Fermions at fillings 2/7, 3/7 and 2/3 of the lowest Landau level, with V₇ = 1

Spin-polarized fermions on the infinite plane are confined to the lowest Landau level, with ν particles per flux quantum. A pair with relative angular momentum m costs Vₘ, with V₇ = 1, and all others zero. We bound e, the least energy per particle, in this projected model.

Bounds are rounded outwards: lower ones down, and upper ones (the trial states' energies) up. Gaps and percentages come from the printed numbers.

The guiding centres Rⱼ have a structure factor s = ⟨|Σⱼ exp(ik·Rⱼ)|²⟩/N ≥ 0, averaged over angles and without the mean density's peak. Write x = k² and [f] = ∫s f exp(−x/2) dx. A particle has on average aₘ = 2ν − 2(−1)ᵐ + [Lₘ] ≥ 0 partners of relative angular momentum m, with Laguerre's Lₘ(x). The statistics make aₘ = 0 for even m. Pairs of holes can't be negative in number either, so aₘ ≥ 8 − 4/ν for odd m. With U = L₇ = 1 − 7x + (21/2)x² − (35/6)x³ + (35/24)x⁴ − (7/40)x⁵ + (7/720)x⁶ − (1/5040)x⁷, e = ½ΣVₘaₘ = ν + 1 + [U]/2. Since s ≥ 0, any W ≤ U has [W] ≤ [U]. A certificate is a W whose moment the constraints bound from below. Interval arithmetic proves each inequality for all x > 0.

Those are the pair constraints. For three-fermion operators O, ⟨O†O + OO†⟩ ≥ 0 gives matrix conditions on the same unknowns. T2 is for a pair with odd m and a hole with angular momentum j about it, up to some m + j. Its diagonal is aₘ/4 + [ψ] ≥ 1, where ψ = 2(i!/(i + l)!) xˡ Lᵢ⁽ˡ⁾(x)² exp(−x/2), i = min(m, j) and l = |m − j|. T1 is for three particles, up to some total angular momentum, and starts with 3a₁ + a₃ ≥ 16 − 16/(3ν).

ν = 2/7. No short certificate was found that gains much.

ν = 3/7. No short certificate was found that gains much.

ν = 2/3. Take W = U.

So [W] = −4/3 + (a₇ − 2), and e ≥ 5/3 − 2/3 = 1.

Upper bounds come from Hartree–Fock states. Uniform occupation gives 2νΣVₘ, and each density wave adds its direct energy less its exchange. Laughlin's 1/p state has aₘ = 0 for m < p, so its energy is at most the largest that the constraints then allow. Six crystals that converged poorly are left out.

State | ν = 2/7 | ν = 3/7 | ν = 2/3
uniform occupation | 0.5715 | 0.858 | 1.334
stripes | 0.2769 (period 7.8) | 0.501 (period 8.9) | 1.169 (period 8.2)
triangular crystal of 3-particle bubbles | 0.2414 | – | 1.236 (of holes)
triangular crystal of 4-particle bubbles | 0.0843 | 0.625 | 1.126 (of holes)
Laughlin fluid | 2.6071 (1/3 with quasiholes) | – | –
triangular Wigner crystal | – | 0.636 | –
domains of Laughlin's 1/3 and 2/3 | – | 2.363 | 2.233

Optimized lower bounds follow, first from the pair constraints up to a given m, and last with one group of them left out.

Constraints | ν = 2/7 | ν = 3/7 | ν = 2/3 | Time
m ≤ 7 | 0 | 0 | 1.000 | 0.02 s
m ≤ 11 | 0 | 0 | 1.000 | 0.02 s
m ≤ 15 | 0 | 0 | 1.000 | 0.03 s
m ≤ 19 | 0 | 0 | 1.000 | 0.04 s
pairs and T1 to 15 | 0 | 0 | 1.000 | 0.06 s
pairs and T2 to 4 | 0 | 0 | 1.000 | 0.05 s
pairs and T2 to 10 | 0 | 0 | 1.000 | 0.1 s
pairs and T1 to 15 and T2 to 16 | 0 | 0.110 | 1.000 | 1.2 s
m ≤ 19 without aₘ ≥ 0 | −1.9726 | −1.179 | 0.999 | –
m ≤ 19 without hole pairs | – | – | 0.146 | –

With gaps relative to the best trial energy:
At ν = 2/7, 0 ≤ e ≤ 0.0843 (100%); these constraints give only the trivial lower bound.
At ν = 3/7, 0.110 ≤ e ≤ 0.501 (78%); T1 and T2 close 22% of the gap that pairs leave.
At ν = 2/3, 1.000 ≤ e ≤ 1.126 (11%); T1 and T2 add nothing visible to the pair constraints.

The first amplitudes at the relaxations' optima are uncertified. They're left out for ν = 2/7 and ν = 3/7.

m | 1 | 3 | 5 | 7
ν = 2/3: aₘ with pair constraints | 3.02 | 2.18 | 2.96 | 2.00
in the best trial state | 2.91 | 2.45 | 2.24 | 2.25